Borromean windows of AAAAB and its parts, in Morse wells

Particles move in the three-dimensional continuum at zero total momentum, with H = Σkᵢpᵢ² + gΣxᵢⱼ v(rᵢⱼ), p = −i∇ and v(r) = exp(−2r) − exp(−r). Here k = ħ²/2m is 1 for A and 1/5 for B, and x is 0 for AA and 1 for AB. Like particles are bosons. For AAB, AAAB and AAAAB, numbered as written, bound the critical g above which H has negative spectrum. Which can be bound while none of their parts is?

Bounds are rounded outwards (lower ones down, upper ones up). The table's ratios come from the printed bounds, and are also rounded outwards.

Counting nodes at zero energy shows that p² + gv first binds at g₀ ∈ [1.8283, 1.8284]. So a pair binds at g₀(kᵢ + kⱼ)/x, which is in [2.193, 2.195] for AB.
If the kinetic energy T is at least Σaᵢⱼpᵢⱼ², with each pᵢⱼ conjugate to rᵢⱼ, then H ≥ 0 for g ≤ g₀ min(a/x). The naive shares (kᵢ + kⱼ)/(number of bodies − 1) drop each pair's overall motion, and Hall and Post's (kᵢ + kⱼ)(mᵢ + mⱼ)/Σm do not. Better still, take a simplex with squared edges Dᵢⱼ, put (Dⱼₗ − Dᵢₗ)/2Dᵢⱼ of each spectator's pₗ into pᵢⱼ, match T whenever pᵢ = −pⱼ and the rest vanish, and tune D until a is nearly proportional to x. Shares and their equations are exact rationals, used unrounded, and decimals of a/x are rounded down. In the other direction, a trial state has negative energy above g = ⟨T⟩/⟨−Σxv⟩.

AAB. For AB, the naive a/x = 3/5 gives 1.096, and Hall and Post's 36/35 gives 1.880. Edges D₁₂ = 64 and D₁₃ = 35 give p₁₂ = (p₁ − p₂)/2 and p₁₃ = (p₁ − p₃)/2 − (29/70)p₂. Matching needs
a₁₂ + (2048/1225) a₁₃ = 2
(1/4) a₁₂ + (1234/1225) a₁₃ = 6/5
so T = (26/1805) p₁₂² + (1715/1444) (p₁₃² + p₂₃²). Now a/x ≥ 1.187, and nothing binds up to 2.170. A Gaussian with ⟨r²⟩ ≈ (35.6, 19.4) has ⟨T⟩ ≤ 0.2760 and ⟨Σxv⟩ ≤ −0.08533, so its energy is negative from g = 3.235.

AAAB. For AB, the naive a/x = 2/5 gives 0.731, and Hall and Post's 9/10 gives 1.645. Edges D₁₂ = 79 and D₁₄ = 43 give p₁₂ = (p₁ − p₂)/2 and p₁₄ = (p₁ − p₄)/2 − (18/43)(p₂ + p₃). Matching needs
(3/2) a₁₂ + 1.6877 a₁₄ ≈ 2
(1/2) a₁₂ + 1.0133 a₁₄ ≈ 1.2
so T ≈ 0.00192 (p₁₂² + p₁₃² + p₂₃²) + 1.183 (p₁₄² + p₂₄² + p₃₄²). Now a/x ≥ 1.183, and nothing binds up to 2.162. A Gaussian with ⟨r²⟩ ≈ (35.7, 19.4) has ⟨T⟩ ≤ 0.4115 and ⟨Σxv⟩ ≤ −0.1280, so its energy is negative from g = 3.215.

AAAAB. For AB, the naive a/x = 3/10 gives 0.548, and Hall and Post's 4/5 gives 1.462. Edges D₁₂ = 35 and D₁₅ = 19 give p₁₂ = (p₁ − p₂)/2 and p₁₅ = (p₁ − p₅)/2 − (8/19)(p₂ + p₃ + p₄). Matching needs
2 a₁₂ + 1.6967 a₁₅ ≈ 2
(3/4) a₁₂ + 1.0187 a₁₅ ≈ 1.2
so T ≈ 0.001811 (p₁₂² + p₁₃² + p₁₄² + p₂₃² + p₂₄² + p₃₄²) + 1.177 (p₁₅² + p₂₅² + p₃₅² + p₄₅²). Now a/x ≥ 1.176, and nothing binds up to 2.150. A Gaussian with ⟨r²⟩ ≈ (35.8, 19.4) has ⟨T⟩ ≤ 0.5457 and ⟨Σxv⟩ ≤ −0.1706, so its energy is negative from g = 3.199.

Sums of correlated Gaussians (their number and time in brackets) give upper bounds. A cluster also has negative spectrum once any part of it does, which gives the better upper bound 2.195 for AAB (from AB), 2.195 for AAAB (from AB) and 2.195 for AAAAB (from AB). The last column is the critical g relative to the g at which one of the cluster's pairs first binds, so it is at most 1.
cluster | critical g ≥ | ≤, small basis | ≤, large basis | ratio
AAB | 2.170 | 2.199 (8, 0.1 s) | 2.196 (32, 1.1 s) | [0.988, 1.000]
AAAB | 2.162 | 2.246 (6, 0.3 s) | 2.196 (28, 3.7 s) | [0.984, 1.000]
AAAAB | 2.150 | 2.208 (6, 2.1 s) | – (28, 28 s) | [0.979, 1.000]
For AAB no window below the pair's 2.193 is proved. For AAAB no window below the pair's 2.193 is proved. For AAAAB no window below the pair's 2.193 is proved.